# A lower bound from local energies: 6 electrons in 5 orbitals of formaldonitrone

Formaldonitrone (CH₃NO, SMILES C=[NH+][O-]). Bond lengths in Å: C–N 1.29; N–O 1.24; C–H5 1.07. We keep 6 electrons in 5 atom-centred combinations of RHF/def2-SVP orbitals, and freeze the other 18. They are 1 = sp(C→H5), 2 = s(H5), 3 = p(C), 4 = p(N), 5 = p(O). Only the Coulomb integrals (pp|qq) and the larger exchange integrals (pq|pq) are kept, and the mean field of the others is included in h.

H = Σ h_pq E_pq + ½ Σ (pq|rs) (E_pq E_rs − δ_qr E_ps), where E_pq = a†_p↑ a_q↑ + a†_p↓ a_q↓. It is defined by these rounded integrals, in units of 10 millihartree, with h_pq = h_qp and (pq|rs) = (qp|rs) = (rs|pq). Any others are zero.
h11 = −244, h22 = −188, h33 = −224, h44 = −236, h55 = −209, h12 = −42, h34 = −15, h35 = 2, h45 = −15
(11|11) = 82, (11|22) = 51, (11|33) = 60, (11|44) = 34, (11|55) = 21, (22|22) = 80, (22|33) = 38, (22|44) = 24, (22|55) = 16, (33|33) = 59, (33|44) = 35, (33|55) = 22, (44|44) = 75, (44|55) = 37, (55|55) = 79
(13|13) = 7

Proved bounds are rounded outwards, and the gaps between them come from the printed numbers. Means, estimates and other approximate numbers below are rounded one at a time, so a list of them can miss its exact total in the last digit, and one that shows as zero may just be small. The bounds and gains that are used to compare choices come from unrounded coefficients, so a proof with rounded ones can differ from them. Choices that are combined are tuned again together, so their gains do not simply add.

The aim is to bound the lowest energy E with three up and three down electrons from below, using only a guess at the sizes of the ground state's amplitudes.

## A trial state

For an upper bound use a Gutzwiller state ψ. Start from the determinant with these molecular orbitals, given as unnormalized combinations of orbitals 1 to 5:
two electrons in each of (20, 17, 0, 0, 0), (0, 0, 20, 15, 2) and (0, 0, −5, 4, 20)
Expand it in occupations of the original orbitals, and multiply each term by g_p for every doubly occupied p, with g = (0.8, 0.85, 0.4, 0.9, 0.45).
Let z1 be the number of electrons in orbital 1 minus one, m1 its up electrons minus its down electrons, and so on. Summing exactly over the determinants of ψ gives, after rounding,
⟨z⟩ ≈ (0.11, −0.11, 0.09, 0.29, 0.62)
⟨z²⟩ ≈ (0.41, 0.41, 0.28, 0.44, 0.63)
The off-diagonal elements of h contribute −120.719 to its energy and the rest of H −781.105, both rounded up, so E ≤ −901.82.

## One square for each pair of determinants

Choose any positive number u_I for each determinant I. If H connects I and J by the element t, take the vector v = u_J |I⟩ ± u_I |J⟩, with the sign of t. The nonnegative operator |t| v v†/(u_I u_J) has that same element, and has |t| u_J/u_I and |t| u_I/u_J on its diagonal. Subtracting one of these for every such pair leaves a diagonal operator, with the values
e_I = H_II − Σ_J |H_IJ| u_J/u_I, summed over J ≠ I.
So E is at least the lowest of these local energies, which is Barta's inequality. The off-diagonal elements of H are the h_pq, for an electron that moves between p and q, and the exchange integrals (pq|pq), for two opposite spins that change places or a pair that moves. Measure the local energies from −804, the lowest H_II, and write a determinant by what each orbital holds.

Taking every u = 1 gives Gershgorin's bound.

The lowest local energies are those of these determinants, and of any with the same sum:
|↑↓↑↓2⟩: 0 − 2·42 − 3·15 − 2 = −131
|↑↓↑2↓⟩: 3 − 2·42 − 2·15 − 2·2 = −115
|↑↓↓↑2⟩: 7 − 2·42 − 3·15 − 7 − 2 = −131
So E ≥ −804 − 131 = −935. The mean local energy, weighted by u², is about −31.56.
That mean is the energy of u itself when the signs are ignored, so no choice of u can give a bound above it.

## Improving the guess

Raising u for a determinant raises its own local energy and lowers its neighbours'. So u should grow where the local energy is lowest. Take u to be a product of factors g^f, like a Jastrow factor, where each f is a simple function of the occupations. These are the families to try:
- each orbital's charge: z1, z2, z3, z4, z5
- Gutzwiller factors: z1², z2², z3², z4², z5²
- spins across the strong hops: m1 m2, m3 m4, m4 m5
- charges across the strong hops: z1 z2, z3 z4, z4 z5
- both ends of a strong hop charged: z1² z2², z3² z4², z4² z5²
- other pairs of charges: z1 z3, z1 z4, z2 z3, z2 z4, z3 z5
- other coupled spins: m1 m3, m3 m5
A family is promising if it accounts for much of the variation in the local energy. So each round shows the share of its variance, weighted by u², that a least-squares fit gains from the family. But the bound depends only on the lowest local energies, so a family helps only if it tells those determinants from their neighbours. The last column is the lowest local energy with that family added, when all the g are tuned to make it highest (computed, not proved). We take the best by that column, for up to four rounds. After each choice we tune the g with a preference for values near 1, round them, and then adjust them in steps of 0.01 to raise the bound. That preference, as well as the rounding, can leave the bound below the value in the table.

## Round 1

| family | share of the variance | lowest local energy |
| --- | --- | --- |
| each orbital's charge | 45% | −124.2 |
| Gutzwiller factors | 16% | −111.5 |
| spins across the strong hops | 20% | −112.3 |
| charges across the strong hops | 35% | −116.4 |
| both ends of a strong hop charged | 6% | −115.4 |
| other pairs of charges | 16% | −131.0 |
| other coupled spins | 0% | −127.9 |

Take Gutzwiller factors. Tuning, rounding and adjusting the g gives
u = 0.95^(z1²) · 0.95^(z2²) · 0.82^(z3²) · 0.96^(z4²) · 1.35^(z5²)

The lowest local energies are those of these determinants, and of any with the same sum, where the ratios are shown rounded:
|20↑↓2⟩: 17 − 84·1.1080 − 30·0.7872 − 15·0.7111 − 2·0.6074 ≈ −111.57
|↑↓2↑↓⟩: 24 − 84·0.9025 − 30·1.2960 − 15·1.1707 − 2·1.6463 ≈ −111.54
|20022⟩: 30 − 84·1.10803 − 30·1.27033 − 7·1.00000 − 4·0.90334 ≈ −111.80
So E ≥ −804 − 111.8 = −915.8. The mean local energy, weighted by u², is about −31.43.

## Round 2

| family | share of the variance | lowest local energy |
| --- | --- | --- |
| each orbital's charge | 46% | −105.2 |
| spins across the strong hops | 12% | −111.5 |
| charges across the strong hops | 50% | −106.6 |
| both ends of a strong hop charged | 4% | −111.5 |
| other pairs of charges | 10% | −107.4 |
| other coupled spins | 1% | −111.5 |

Take each orbital's charge. Tuning, rounding and adjusting the g gives
u = 0.93^(z1²) · 0.93^(z2²) · 0.77^(z3²) · 0.91^(z4²) · 0.72^(z5²) · 0.83^(z1) · 0.76^(z2) · 0.84^(z3) · 1.01^(z4) · 1.87^(z5)

The lowest local energies are those of these determinants, and of any with the same sum, where the ratios are shown rounded:
|↑↓↑↓2⟩: 0 − 42·0.94456 − 42·0.79196 − 15·0.84251 − 15·0.68264 − 15·0.58276 − 2·0.48039 ≈ −105.51
|↑↓↑2↓⟩: 3 − 42·0.9446 − 42·0.7920 − 15·1.4649 − 15·0.7037 − 2·1.2342 − 2·0.2490 ≈ −105.43
|↑↓↓↑2⟩: 7 − 42·0.94456 − 42·0.79196 − 15·0.84251 − 15·0.68264 − 15·0.58276 − 7·1.00000 − 2·0.48039 ≈ −105.51
So E ≥ −804 − 105.52 = −909.52. The mean local energy, weighted by u², is about −55.02.

## Round 3

| family | share of the variance | lowest local energy |
| --- | --- | --- |
| spins across the strong hops | 34% | −105.2 |
| charges across the strong hops | 61% | −103.1 |
| both ends of a strong hop charged | 18% | −105.2 |
| other pairs of charges | 62% | −100.2 |
| other coupled spins | 7% | −105.2 |

Take other pairs of charges. Tuning, rounding and adjusting the g gives
u = 0.92^(z1²) · 0.9^(z2²) · 0.67^(z3²) · 0.94^(z4²) · 0.7^(z5²) · 0.86^(z1) · 0.74^(z2) · 0.89^(z3) · 0.96^(z4) · 1.84^(z5) · 1.75^(z1 z3) · 1.21^(z1 z4) · 1.94^(z2 z3) · 1.26^(z2 z4) · 1.03^(z3 z5)

The lowest local energies are those of these determinants, and of any with the same sum, where the ratios are shown rounded:
|↑↓↑↓2⟩: 0 − 42·0.96227 − 42·0.71247 − 15·0.70062 − 15·0.65955 − 15·0.60139 − 2·0.46297 ≈ −100.69
|↑↓↓↑2⟩: 7 − 42·0.96227 − 42·0.71247 − 15·0.70062 − 15·0.65955 − 15·0.60139 − 7·1.00000 − 2·0.46297 ≈ −100.69
|20220⟩: 114 − 84·1.1996 − 30·3.1242 − 4·5.0333 ≈ −100.63
So E ≥ −804 − 100.69 = −904.69. The mean local energy, weighted by u², is about −58.03.

## Round 4

| family | share of the variance | lowest local energy |
| --- | --- | --- |
| spins across the strong hops | 26% | −100.2 |
| charges across the strong hops | 0% | −100.2 |
| both ends of a strong hop charged | 1% | −100.2 |
| other coupled spins | 4% | −100.2 |

None of these beats the previous table's best by more than 2 millihartree, so stop.

## Where the slack is

The bound is about 2.87 below the upper bound. In ψ the squares account for 1.75 of that, and local energies above the lowest for 1.11. Rounding accounts for the remaining 0.01. A perfect u would give about −902.19 (computed, not proved), which is the lowest energy if every off-diagonal element of H is made negative. That is E itself, to these digits, so the fermions' signs cost nothing here.

## Result

So −904.69 ≤ E ≤ −901.82 is proved for this Hamiltonian. The window is 2.87 wide (about 29 millihartree). Diagonalizing in floating point gives E ≈ −902.19, which isn't part of the proof.

# The same method for one C–N σ bond and one N–H σ bond of the anion [CH2-]N with its C–N bond stretched to 2.15 Å

The anion CH₄N⁻ (SMILES [CH2-]N), with its C–N bond stretched from 1.51 to 2.15 Å. Bond lengths in Å: N–H5 1.04. We keep 4 electrons in 4 atom-centred combinations of RHF/cc-pVDZ orbitals, and freeze the other 14. They are 1 = sp(N→H5), 2 = s(H5), 3 = p(C→N), 4 = sp(N→C). Only the Coulomb integrals (pp|qq) and the larger exchange integrals (pq|pq) are kept, and the mean field of the others is included in h. Off-diagonal elements of h that are smaller than 20 millihartree are dropped.

H = Σ h_pq E_pq + ½ Σ (pq|rs) (E_pq E_rs − δ_qr E_ps), where E_pq = a†_p↑ a_q↑ + a†_p↓ a_q↓. It is defined by these rounded integrals, in units of 5 millihartree, with h_pq = h_qp and (pq|rs) = (qp|rs) = (rs|pq). Any others are zero.
h11 = −390, h22 = −267, h33 = −162, h44 = −371, h12 = −81, h14 = −19, h23 = −7, h24 = −18, h34 = −30
(11|11) = 183, (11|22) = 102, (11|33) = 53, (11|44) = 135, (22|22) = 153, (22|33) = 41, (22|44) = 77, (33|33) = 125, (33|44) = 67, (44|44) = 152
(14|14) = 12

The aim is to bound the lowest energy E with two up and two down electrons from below, using only a guess at the sizes of the ground state's amplitudes.

## A trial state

For an upper bound use a Gutzwiller state ψ. Start from the determinant with these molecular orbitals, given as unnormalized combinations of orbitals 1 to 4:
two electrons in each of (10, 9, −1, 0) and (0, 1, 15, 20)
Expand it in occupations of the original orbitals, and multiply each term by g_p for every doubly occupied p, with g = (0.85, 0.8, 0.4, 1).
Summing exactly over the determinants of ψ gives, after rounding,
⟨z⟩ ≈ (0.11, −0.11, −0.43, 0.44)
⟨z²⟩ ≈ (0.41, 0.41, 0.48, 0.48)
The off-diagonal elements of h contribute −210.65 to its energy and the rest of H −698.30, both rounded up, so E ≤ −908.95.

## One square for each pair of determinants

The off-diagonal elements of H are the h_pq, for an electron that moves between p and q, and the exchange integrals (pq|pq), for two opposite spins that change places or a pair that moves. Measure the local energies from −733, the lowest H_II, and write a determinant by what each orbital holds.

Taking every u = 1 gives Gershgorin's bound.

The lowest local energies are those of these determinants, and of any with the same sum:
|↑↓02⟩: 0 − 2·81 − 2·30 − 19 − 18 − 7 = −266
|↑↓↓↑⟩: 6 − 2·81 − 2·30 − 2·18 = −252
|↑↓↑↓⟩: 18 − 2·81 − 2·30 − 2·19 − 2·7 − 12 = −268
So E ≥ −733 − 268 = −1001. The mean local energy, weighted by u², is about −123.92.

## Improving the guess

Take u to be a product of factors g^f, like a Jastrow factor, where each f is a simple function of the occupations. These are the families to try:
- each orbital's charge: z1, z2, z3, z4
- Gutzwiller factors: z1², z2², z3², z4²
- spins across the strong hops: m1 m2, m3 m4
- charges across the strong hops: z1 z2, z3 z4
- both ends of a strong hop charged: z1² z2², z3² z4²
- other pairs of charges: z1 z3, z1 z4, z2 z3, z2 z4
- other coupled spins: m1 m4, m2 m3, m2 m4
The last column is the lowest local energy with that family added, when all the g are tuned to make it highest (computed, not proved).

## Round 1

| family | share of the variance | lowest local energy |
| --- | --- | --- |
| each orbital's charge | 31% | −268.0 |
| Gutzwiller factors | 22% | −249.8 |
| spins across the strong hops | 31% | −245.9 |
| charges across the strong hops | 18% | −252.3 |
| both ends of a strong hop charged | 2% | −252.3 |
| other pairs of charges | 51% | −247.6 |
| other coupled spins | 9% | −251.7 |

Take spins across the strong hops. Tuning, rounding and adjusting the g gives
u = 0.87^(m1 m2) · 0.91^(m3 m4)

The lowest local energies are those of these determinants, and of any with the same sum, where the ratios are shown rounded:
|↑↓02⟩: 0 − 206·0.8700 − 60·1.0989 ≈ −245.15
|20↑↓⟩: 34 − 162·1.14943 − 104·0.91000 ≈ −246.85
|0202⟩: 70 − 162·1.1494 − 60·1.0989 − 64·1.0000 ≈ −246.14
So E ≥ −733 − 246.85 = −979.85. The mean local energy, weighted by u², is about −134.37.

## Round 2

| family | share of the variance | lowest local energy |
| --- | --- | --- |
| each orbital's charge | 35% | −223.1 |
| Gutzwiller factors | 7% | −237.6 |
| charges across the strong hops | 18% | −226.1 |
| both ends of a strong hop charged | 1% | −226.1 |
| other pairs of charges | 38% | −231.6 |
| other coupled spins | 5% | −239.2 |

Take each orbital's charge. Tuning, rounding and adjusting the g gives
u = 0.89^(m1 m2) · 0.79^(m3 m4) · 0.93^(z2) · 0.83^(z3) · 1.29^(z4)

The lowest local energies are those of these determinants, and of any with the same sum, where the ratios are shown rounded:
|↑↓02⟩: 0 − 81·0.9570 − 81·0.8277 − 60·0.8144 − 19·0.6899 − 18·0.6416 − 7·0.7943 ≈ −223.64
|20↑↓⟩: 34 − 162·1.044944 − 30·1.227831 − 19·1.019100 − 30·0.508295 − 18·0.569535 − 7·0.885181 ≈ −223.18
|0202⟩: 70 − 162·1.20817 − 60·0.81444 − 38·0.77519 − 14·0.89247 − 12·0.60093 ≈ −223.75
So E ≥ −733 − 223.76 = −956.76. The mean local energy, weighted by u², is about −156.55.

## Round 3

| family | share of the variance | lowest local energy |
| --- | --- | --- |
| Gutzwiller factors | 8% | −216.3 |
| charges across the strong hops | 24% | −211.0 |
| both ends of a strong hop charged | 0% | −211.6 |
| other pairs of charges | 48% | −195.9 |
| other coupled spins | 5% | −218.2 |

Take other pairs of charges. Tuning, rounding and adjusting the g gives
u = 0.83^(m1 m2) · 0.66^(m3 m4) · 1.25^(z1) · 1.03^(z2) · 0.62^(z3) · 1.24^(z4) · 2.07^(z1 z3) · 1.03^(z1 z4) · 2.19^(z2 z3) · 1.27^(z2 z4)

The lowest local energies are those of these determinants, and of any with the same sum, where the ratios are shown rounded:
|↑↓02⟩: 0 − 81·0.864 − 81·0.797 − 60·0.758 − 19·0.404 − 18·0.315 − 7·0.393 ≈ −196.12
|↑↓↓↑⟩: 6 − 81·1.0073 − 81·0.6839 − 30·1.3200 − 30·0.3300 − 18·0.5193 − 18·0.3583 ≈ −196.28
|↑↓↑↓⟩: 18 − 81·1.007 − 81·0.684 − 30·1.320 − 19·0.536 − 19·0.528 − 30·0.330 − 12·0.300 − 7·0.416 − 7·0.151 ≈ −196.26
So E ≥ −733 − 196.29 = −929.29. The mean local energy, weighted by u², is about −186.82.

## Round 4

| family | share of the variance | lowest local energy |
| --- | --- | --- |
| Gutzwiller factors | 2% | −194.2 |
| charges across the strong hops | 2% | −194.2 |
| both ends of a strong hop charged | 5% | −191.6 |
| other coupled spins | 2% | −193.8 |

Take both ends of a strong hop charged. Tuning, rounding and adjusting the g gives
u = 0.7^(m1 m2) · 0.62^(m3 m4) · 1.24^(z1) · 1.03^(z2) · 0.61^(z3) · 1.26^(z4) · 1.85^(z1 z3) · 1.3^(z1 z4) · 1.82^(z2 z3) · 1.48^(z2 z4) · 1.19^(z1² z2²) · 1.07^(z3² z4²)

The lowest local energies are those of these determinants, and of any with the same sum, where the ratios are shown rounded:
|↑↓02⟩: 0 − 81·0.8666 − 81·0.8007 − 60·0.7298 − 19·0.3480 − 18·0.2938 − 7·0.2618 ≈ −192.57
|↑↓↓↑⟩: 6 − 81·1.00283 − 81·0.69193 − 30·1.37030 − 30·0.32117 − 18·0.35872 − 18·0.23971 ≈ −192.79
|↑0↓2⟩: 36 − 81·0.94566 − 19·2.79556 − 18·2.78765 − 7·3.81993 − 30·0.39369 − 18·0.52507 ≈ −191.89
So E ≥ −733 − 192.8 = −925.8. The mean local energy, weighted by u², is about −189.44.

## Where the slack is

The bound is about 16.85 below the upper bound. In ψ the squares account for 14.39 of that, and local energies above the lowest for 2.45. Rounding accounts for the remaining 0.01. A perfect u would make all the local energies equal, and give about −922.57 (computed, not proved), which is the lowest energy if every off-diagonal element of H is made negative. The rest of the way to E is the price of ignoring the signs, which can't all be favourable around every loop of moves.

## Result

So −925.80 ≤ E ≤ −908.95 is proved for this Hamiltonian. The window is 16.85 wide (about 84 millihartree). Diagonalizing in floating point gives E ≈ −910.00, which isn't part of the proof.

# The same method for 4 electrons in 4 orbitals of the anion [CH2-]N with its C–N bond stretched to 3.15 Å

The anion CH₄N⁻ (SMILES [CH2-]N), with its C–N bond stretched from 1.51 to 3.15 Å. Bond lengths in Å: N–H5 1.04. We keep 4 electrons in 4 atom-centred combinations of RHF/cc-pVDZ orbitals, and freeze the other 14. They are 1 = sp(N→H5), 2 = s(H5), 3 = p(N), 4 = p(C). Only the Coulomb integrals (pp|qq) and the larger exchange integrals (pq|pq) are kept, and the mean field of the others is included in h. Off-diagonal elements of h that are smaller than 20 millihartree are dropped.

H = Σ h_pq E_pq + ½ Σ (pq|rs) (E_pq E_rs − δ_qr E_ps), where E_pq = a†_p↑ a_q↑ + a†_p↓ a_q↓. It is defined by these rounded integrals, in units of 5 millihartree, with h_pq = h_qp and (pq|rs) = (qp|rs) = (rs|pq). Any others are zero.
h11 = −390, h22 = −270, h33 = −324, h44 = −88, h12 = −81, h14 = 4, h34 = −7
(11|11) = 183, (11|22) = 101, (11|33) = 129, (11|44) = 36, (22|22) = 152, (22|33) = 77, (22|44) = 30, (33|33) = 122, (33|44) = 38, (44|44) = 118
(13|13) = 11

The aim is to bound the lowest energy E with two up and two down electrons from below, using only a guess at the sizes of the ground state's amplitudes.

## A trial state

For an upper bound use a Gutzwiller state ψ. Start from the determinant with these molecular orbitals, given as unnormalized combinations of orbitals 1 to 4:
two electrons in each of (25, 24, 0, −1) and (0, 0, 25, 4)
Expand it in occupations of the original orbitals, and multiply each term by g_p for every doubly occupied p, with g = (0.9, 0.75, 0.45, 0.45).
Summing exactly over the determinants of ψ gives, after rounding,
⟨z⟩ ≈ (0.11, −0.11, 0.80, −0.80)
⟨z²⟩ ≈ (0.41, 0.41, 0.80, 0.80)
The off-diagonal elements of h contribute −166.40 to its energy and the rest of H −655.06, both rounded up, so E ≤ −821.46.

## One square for each pair of determinants

The off-diagonal elements of H are the h_pq, for an electron that moves between p and q, and the exchange integrals (pq|pq), for two opposite spins that change places or a pair that moves. Measure the local energies from −684, the lowest H_II, and write a determinant by what each orbital holds.

Taking every u = 1 gives Gershgorin's bound.

The lowest local energies are those of these determinants, and of any with the same sum:
|↑↓20⟩: 0 − 2·81 − 2·7 − 4 = −180
|↑↓↑↓⟩: 12 − 2·81 − 2·7 − 2·4 = −172
|↑↓↓↑⟩: 23 − 2·81 − 2·7 − 11 = −164
So E ≥ −684 − 180 = −864. The mean local energy, weighted by u², is about −32.97.

## Improving the guess

Take u to be a product of factors g^f, like a Jastrow factor, where each f is a simple function of the occupations. These are the families to try:
- each orbital's charge: z1, z2, z3, z4
- Gutzwiller factors: z1², z2², z3², z4²
- spins across the strong hops: m1 m2
- charges across the strong hops: z1 z2
- both ends of a strong hop charged: z1² z2²
- other pairs of charges: z1 z3, z1 z4, z2 z3, z3 z4
- other coupled spins: m1 m3, m1 m4, m3 m4
The last column is the lowest local energy with that family added, when all the g are tuned to make it highest (computed, not proved).

## Round 1

| family | share of the variance | lowest local energy |
| --- | --- | --- |
| each orbital's charge | 46% | −173.8 |
| Gutzwiller factors | 22% | −164.7 |
| spins across the strong hops | 18% | −164.6 |
| charges across the strong hops | 9% | −165.0 |
| both ends of a strong hop charged | 1% | −165.0 |
| other pairs of charges | 26% | −173.1 |
| other coupled spins | 22% | −175.0 |

Take spins across the strong hops. Tuning, rounding and adjusting the g gives
u = 0.91^(m1 m2)

The lowest local energies are those of these determinants, and of any with the same sum, where the ratios are shown rounded:
|↑↓20⟩: 0 − 166·0.91 − 14·1.00 ≈ −165.06
|↑↓↑↓⟩: 12 − 170·0.91 − 14·1.00 ≈ −156.70
|20↑↓⟩: 32 − 162·1.0989 − 18·1.0000 ≈ −164.02
So E ≥ −684 − 165.06 = −849.06. The mean local energy, weighted by u², is about −37.00.

## Round 2

| family | share of the variance | lowest local energy |
| --- | --- | --- |
| each orbital's charge | 47% | −151.6 |
| Gutzwiller factors | 21% | −162.8 |
| charges across the strong hops | 17% | −161.9 |
| both ends of a strong hop charged | 0% | −161.9 |
| other pairs of charges | 21% | −163.0 |
| other coupled spins | 12% | −163.6 |

Take each orbital's charge. Tuning, rounding and adjusting the g gives
u = 0.86^(m1 m2) · 0.97^(z1) · 0.84^(z2) · 1.49^(z3) · 0.84^(z4)

The lowest local energies are those of these determinants, and of any with the same sum, where the ratios are shown rounded:
|↑↓20⟩: 0 − 81·0.99310 − 85·0.74474 − 14·0.56376 ≈ −151.64
|↑↓↑↓⟩: 12 − 85·0.9931 − 85·0.7447 − 7·1.7738 − 7·0.5638 ≈ −152.08
|0220⟩: 78 − 162·1.342746 − 14·0.563758 − 11·0.423810 ≈ −152.08
So E ≥ −684 − 152.08 = −836.08. The mean local energy, weighted by u², is about −65.30.

## Round 3

| family | share of the variance | lowest local energy |
| --- | --- | --- |
| Gutzwiller factors | 22% | −148.3 |
| charges across the strong hops | 19% | −148.6 |
| both ends of a strong hop charged | 0% | −149.2 |
| other pairs of charges | 20% | −141.8 |
| other coupled spins | 14% | −148.5 |

Take other pairs of charges. Tuning, rounding and adjusting the g gives
u = 0.82^(m1 m2) · 1.13^(z1) · 0.91^(z2) · 1.63^(z3) · 0.62^(z4) · 2.96^(z1 z3) · 2.01^(z1 z4) · 1.7^(z2 z3) · 1.47^(z3 z4)

The lowest local energies are those of these determinants, and of any with the same sum, where the ratios are shown rounded:
|20↑↓⟩: 32 − 162·0.9821 − 7·1.5493 − 4·0.5487 − 7·0.2987 ≈ −142.23
|0↑2↓⟩: 60 − 81·2.162 − 4·4.476 − 11·0.481 − 7·0.560 ≈ −142.24
|0220⟩: 78 − 162·1.3118 − 14·0.4844 − 11·0.0889 ≈ −142.27
So E ≥ −684 − 142.28 = −826.28. The mean local energy, weighted by u², is about −101.74.

## Round 4

| family | share of the variance | lowest local energy |
| --- | --- | --- |
| Gutzwiller factors | 52% | −140.1 |
| charges across the strong hops | 31% | −140.3 |
| both ends of a strong hop charged | 29% | −140.3 |
| other coupled spins | 33% | −139.2 |

Take other coupled spins. Tuning, rounding and adjusting the g gives
u = 0.82^(m1 m2) · 1.21^(z1) · 0.95^(z2) · 1.81^(z3) · 0.48^(z4) · 1.5^(z1 z3) · 1.28^(z1 z4) · 1.4^(z2 z3) · 0.73^(z3 z4) · 1.28^(m1 m3) · 1.23^(m1 m4) · 0.45^(m3 m4)

The lowest local energies are those of these determinants, and of any with the same sum, where the ratios are shown rounded:
|↑↓20⟩: 0 − 81·0.87424 − 81·0.76913 − 7·0.44769 − 7·0.41340 − 4·0.15831 ≈ −139.77
|↑↓↑↓⟩: 12 − 81·1.0036 − 81·0.6187 − 7·2.2337 − 4·0.6983 − 7·0.1571 − 4·0.1099 ≈ −139.37
|02↑↓⟩: 136 − 81·1.616 − 81·1.493 − 7·2.777 − 4·0.886 − 7·0.137 ≈ −139.77
So E ≥ −684 − 139.78 = −823.78. The mean local energy, weighted by u², is about −130.99.

## Where the slack is

The bound is about 2.32 below the upper bound. In ψ the squares account for 1.67 of that, and local energies above the lowest for 0.64. Rounding accounts for the remaining 0.01. A perfect u would make all the local energies equal, and give about −822.24 (computed, not proved), which is the lowest energy if every off-diagonal element of H is made negative. That is E itself, to these digits, so the fermions' signs cost nothing here.

## Result

So −823.78 ≤ E ≤ −821.46 is proved for this Hamiltonian. The window is 2.32 wide (about 12 millihartree). Diagonalizing in floating point gives E ≈ −822.24, which isn't part of the proof.